Two electrons in an oblate quantum dot

Two electrons in a trap with frequencies 1, 1 and 2.5 have the relative Hamiltonian H = p² + ¼[x² + y² + 6.25z²] + λ/r on ℝ³, in oscillator units, with λ = 2. E₁ ≤ E₂ ≤ … are its triplet levels that are odd in z, with angular momentum 2 about that axis.

Bounds, including ρ, are rounded outwards (lower ones down, upper ones up). Gaps come from the printed numbers.

At λ = 0, the levels 2.5(i + ½) + (j + 1), with i odd and j = 2, 4, …, begin with 6.75 at (1, 2), 8.75 at (1, 4), 10.75 at (1, 6), 11.75 at (3, 2) and 12.75 at (1, 8). The tangent 2/r ≥ 3/2.8 − r²/2.8³ takes 0.1822 off each squared trap frequency, leaving modes 2.4633 and 0.9043. So E₁ ≥ 7.479 from 1.0714 + 1.5 × 2.4633 + 3 × 0.9043 and E₂ ≥ 9.287 from 1.0714 + 1.5 × 2.4633 + 5 × 0.9043.

Trial functions are rᵏ Y(l, m = 2) exp(−0.4r²), with θ the angle from the z axis and |l| ≤ k ≤ D. H sends rᵏ to [l(l + 1) − k(k + 1)]rᵏ⁻² + λrᵏ⁻¹ + (1.6k + 2.4)rᵏ + (−0.39 + 1.3125 cos²θ)rᵏ⁺², and between l = 3, 5 and 7, cos²θ has diagonal 1/3, 17/39, 103/221 and couplings √(4/99) and √(96/1859).

Levels rise with λ, and if Eₙ₊₁ ≥ ρ, a state with mean η < ρ and variance σ² proves Eₙ ≥ η − σ²/(ρ − η). So start from E₅ ≥ 12.75, and raise λ while the Ritz value of E₄ (D = 28) stays under that.
λ | Ritz values just below η | η − σ²/(ρ − η) | from here on
2 | 7.55, 9.48, 11.42 | 12.4773 − (2.5×10⁻⁸)/(12.75 − 12.4773) | E₄ ≥ 12.477

At λ = 2, take ρ = 12.477. On the lowest three Ritz vectors, each negative eigenvalue μ of H − ρ against (H − ρ)² gives one of Lehmann's lower bounds ρ + 1/μ, from E₃ down. E₁'s gap is relative to its Coulomb shift 0.802.
D | functions | E₃ | E₂ | E₁ | σ² for E₁ | gap | time
6 | 6 | [9.01, 13.37] | [7.36, 10.32] | ≤ 7.725 | 1.0 | – | 20 ms
8 | 12 | [9.48, 12.25] | [7.53, 9.74] | [−0.26, 7.59] | 0.27 | 979% | 10 ms
12 | 30 | [10.68, 11.52] | [9.409, 9.491] | [7.5510, 7.5530] | 0.0078 | 0.25% | 40 ms
16 | 56 | [11.365, 11.428] | [9.4772, 9.4789] | [7.552447, 7.552469] | 0.00010 | 0.0027% | 30 ms
24 | 132 | [11.423786, 11.423820] | [9.47860815, 9.47860843] | [7.552464194, 7.552464197] | 6.7×10⁻⁹ | 3.7×10⁻⁷% | 0.10 s
For E₁ alone, ρ = 9.287 would have served too. E₁'s trial state has weights 0.7785, 0.1899, 0.0280, 0.0032, 0.0003 in l = 3, 5, 7, 9, 11, and under 0.0001 in each other l.